Vibrational levels v = 0 to 6 of ⁹Be¹⁶O⁺

The ²Π state of ⁹Be¹⁶O⁺, not rotating and with electron spin ignored, is modelled in cm⁻¹ on the whole line by

H = −10.56 d²/dx² + V, V = 36900y² + 700y³ + 1500y⁴ − 400y⁵, y = 1 − e⁻ˣ < 1.

Here x = 1.9(r − 1.432) for a bond length r in Å, and the reduced mass 5.7643 u gives the kinetic coefficient K = 10.56. V was fitted to CCSD(T)/def2-TZVPP energies from 1.20 to 1.84 Å (rms error 3 cm⁻¹ about its unrounded minimum) and made to keep a single well outside that range; the rounded numbers define H.

Enclose the eigenvalues E₀ < … < E₆. Could a single Morse curve have these 7 levels? All claims are about this model, not about experiment.

Bounds, including derived ones and any figure marked "at least", are rounded outwards (lower ones down, upper ones up). Unless stated otherwise, widths and differences come from the printed numbers.

A lower bound on E₆ from a trial function needs one on E₇ first. The Morse curve M = 37300(y + 0.0013)² − 36 lies under V, since V − M ≈ 35.94 − 96.98y − 400y² + 700y³ + 1500y⁴ − 400y⁵ is never negative for y ≤ 1 (Sturm's theorem). Its levels, 1256.842(v + ½) − 10.56(v + ½)² − 36, are lower bounds by the min–max principle: E₀ ≥ 589.7, E₁ ≥ 1825.5, E₂ ≥ 3040.1, E₃ ≥ 4233.5, E₄ ≥ 5405.9, E₅ ≥ 6557.1, E₆ ≥ 7687.3 and E₇ ≥ 8796.3.

As trial functions take φ_v = exp(−(58.93 − v)x − 59.37e⁻ˣ) L_v^(117.86 − 2v)(118.74e⁻ˣ), with L a Laguerre polynomial. They are the eigenfunctions of a Morse curve close to 37222(y + 0.00101)², and their mean energies ε and variances σ² are rational. Kato's inequalities, ε − σ²/(β − ε) ≤ E_v ≤ ε + σ²/(ε − α) for E_(v−1) ≤ α < ε < β ≤ E_(v+1), pass each level's best bound so far to its neighbour. Going down, the first step is 7705.7968 − 224.91/(8796.3 − 7705.7968) for E₆. Going up from E₀ ≤ 621.989, the first step is 1851.1522 + 87.28/1229.1632 for E₁.

v | ε | σ² | lower | upper
0 | 621.9881 | 39.58 | 621.955 | 621.989
1 | 1851.1522 | 87.28 | 1851.080 | 1851.224
2 | 3060.9797 | 95.67 | 3060.899 | 3061.059
3 | 4251.4133 | 83.50 | 4251.341 | 4251.484
4 | 5422.3968 | 77.84 | 5422.329 | 5422.464
5 | 6573.8758 | 112.2 | 6573.776 | 6573.974
6 | 7705.7968 | 224.91 | 7705.590 | 7705.996

Lehmann's method uses all functions at once: if (H − λ)(H − 8796.3) is negative on a j-dimensional space, at least j levels lie between λ and 8796.3, and as at most 7 lie below that, E_(7−j) > λ. Take exp(−(52.93 + k)x − 59.37e⁻ˣ) for k = 0, …, N − 1, which span φ₀ to φ₆ at N = 7. With Ritz values from above, the widths for some of the levels, in parts per million of the fundamental (1229 cm⁻¹), are as follows. The first row is the table above, and the others are taken before rounding. Only the first row's time includes optimizing the exponents.

functions | E₀ | E₁ | E₃ | E₄ | E₅ | E₆ | time
one each | 28 | 120 | 120 | 110 | 160 | 330 | 700 ms
N = 7 | <0.001 | 0.011 | 0.93 | 12 | 28 | 130 | 8 ms
N = 11 | <0.001 | <0.001 | <0.001 | <0.001 | 0.0091 | 3.4 | 10 ms
N = 15 | <0.001 | <0.001 | <0.001 | <0.001 | <0.001 | <0.001 | 20 ms

For v = 2 and 3, ε is provably below E_v (by up to 0.0063), so the mean alone would have been a false upper bound. The best of these enclosures for ⁹Be¹⁶O⁺, rounded outwards, are:

v | E_v | E_v − 2E_(v−1) + E_(v−2)
0 | [621.9594, 621.9595] | –
1 | [1851.1416, 1851.1417] | –
2 | [3060.9822, 3060.9823] | [−19.3418, −19.3414]
3 | [4251.4196, 4251.4197] | [−19.4034, −19.4030]
4 | [5422.3941, 5422.3942] | [−19.4631, −19.4627]
5 | [6573.8477, 6573.8478] | [−19.5211, −19.5207]
6 | [7705.7244, 7705.7245] | [−19.5771, −19.5767]

A Morse spectrum has equal second differences, so these levels are not one. Extrapolating it from the lowest three gives 15E₂ − 24E₁ + 10E₀ for v = 6. That lies in [7706.9262, 7706.9311], and is too high by at least 1.2 cm⁻¹.

Gaps and ratios use the printed bounds unless stated. Intermediate decimals and uncertified values are each rounded from full precision.